15 bosons on Haldane's sphere at 2l = 7 with V₀ repulsion

N = 15 bosons share the 8 orbitals of one Landau level on a sphere, a finite shell with l = 7/2. That is one flux quantum below the value 2l = (2/3) N − 2 of the Read–Rezayi ν = 3/2 state. With n_m the number of pairs of angular momentum 2l − m (m even), and Haldane's pseudopotentials V_m as coefficients,
H = n₀.
Bound the ground-state energy E.

Bounds are rounded outwards (lower ones down, upper ones up), and the certificate's constant down. Gaps come from the printed numbers.

The 4 numbers n_m ≥ 0 sum to 105. Spread evenly over the pair states they give 43.75, the mean energy of all 170,544 states. The occupations 40008003 of the L_z orbitals give E ≤ 27.29. An unrestricted condensate (40 ms) gives E ≤ 29.77. The best vector in 4,672 occupation states (0.2 s) gives E ≤ 23.19. Gaps to the best upper bound are given as shares of the 20.56 gained below that mean.

Minimizing ⟨H⟩ over mean n_m, under conditions that every state obeys, bounds E from below. The rank-k density multipole has the square G_k = 15 + 2 Σ R_k(m) n_m ≥ 0, where the 6j symbol in R_k(m) = 8(−1)^m{7/2 7/2 7−m; 7/2 7/2 k} makes it a polynomial in x = (7 − m)(8 − m)/31.5 − 1: R₁ = x, R₂ = (63 x² + 2 x − 21)/40.
The G_k with k ≤ 1 leave the bound at the trivial 0.
With G₁ and G₂ alone, the minimum 19.63 has n₀ ≈ 19.63, n₂ ≈ 64.33 and n₆ = 505/24, where R₂ ≈ 0.467, −0.524, 0.810 and G₁ = G₂ = 0. Dually, with rounded multipliers, every V_m ≥ 0.2670 + 0.6731 R₁ + 0.4487 R₂, and Σ R_k n_m ≥ −7.5, so E ≥ 105·0.2670 − 7.5·1.1218 ≥ 19.62.
With G₁, …, G₃ alone, the minimum 20.00 has n₀ ≈ 20.00, n₂ ≈ 62.58, n₄ ≈ 2.88 and n₆ = 625/32, where R₃ ≈ 0.212, −0.013, 0.403, −0.619 and G₁ = G₂ = G₃ = 0. Dually, again with rounded multipliers, every V_m ≥ 0.2789 + 0.5966 R₁ + 0.4742 R₂ + 0.1683 R₃, so E ≥ 105·0.2789 − 7.5·1.2391 ≥ 19.99.
Each row gives the bound, and the multipole that its minimum violates most, both from unrounded n_m.
conditions | E ≥ | gap | worst multipole | time
G_k, k ≤ 1 | 0.00 | 113% | G₂ = −90 | <1 ms
G_k, k ≤ 2 | 19.63 | 17% | G₃ = −4.4 | <1 ms
G_k, k ≤ 3 | 20.00 | 16% | all ≥ 0 | <1 ms

A rounded certificate for the full linear program subtracts
0.298 G₁ + 0.237 G₂ + 0.084 G₃
from H, leaving the constant −9.28500 and pair energies ≥ 0.27844. So E ≥ 105·0.27844 − 9.28500 ≥ 19.95. The best trial state's excess of 3.24 over that sits, by unrounded values, in G₃ (50%), G₂ (43%) and G₁ (5%), with the other 2% in smaller terms. The unrounded certificate, which isn't printed, proves the stronger 20.00.

In all, 20.00 ≤ E ≤ 23.19, with the lower bound from the unrounded certificate.

The mean n_m at each optimum, and the structure factor from all the unrounded n_m (uncertified):
m | x | spread evenly | linear program | best trial
0 | 0.78 | 43.75 | 20.00 | 23.19
2 | −0.05 | 32.08 | 62.58 | 52.06
4 | −0.62 | 20.42 | 2.88 | 16.02
6 | −0.94 | 8.75 | 19.53 | 13.73
G_k/15 for k = 1, …, 7, linear program: 0, 0, 0, 5.69, 3.94, 1.37, 3.24.
Best trial: 0.04, 0.39, 1.29, 4.05, 3.45, 2.36, 2.99.

With the same H and other fluxes:
2l | E ≥ | E ≤
5 | 31.04 | 33.37
6 | 24.54 | 26.49
7 | 20.00 | 23.19
8 | 16.92 | 19.19
The cusp E(6) + E(8) − 2E(7) lies between −4.92 and 5.68, which leaves its sign open.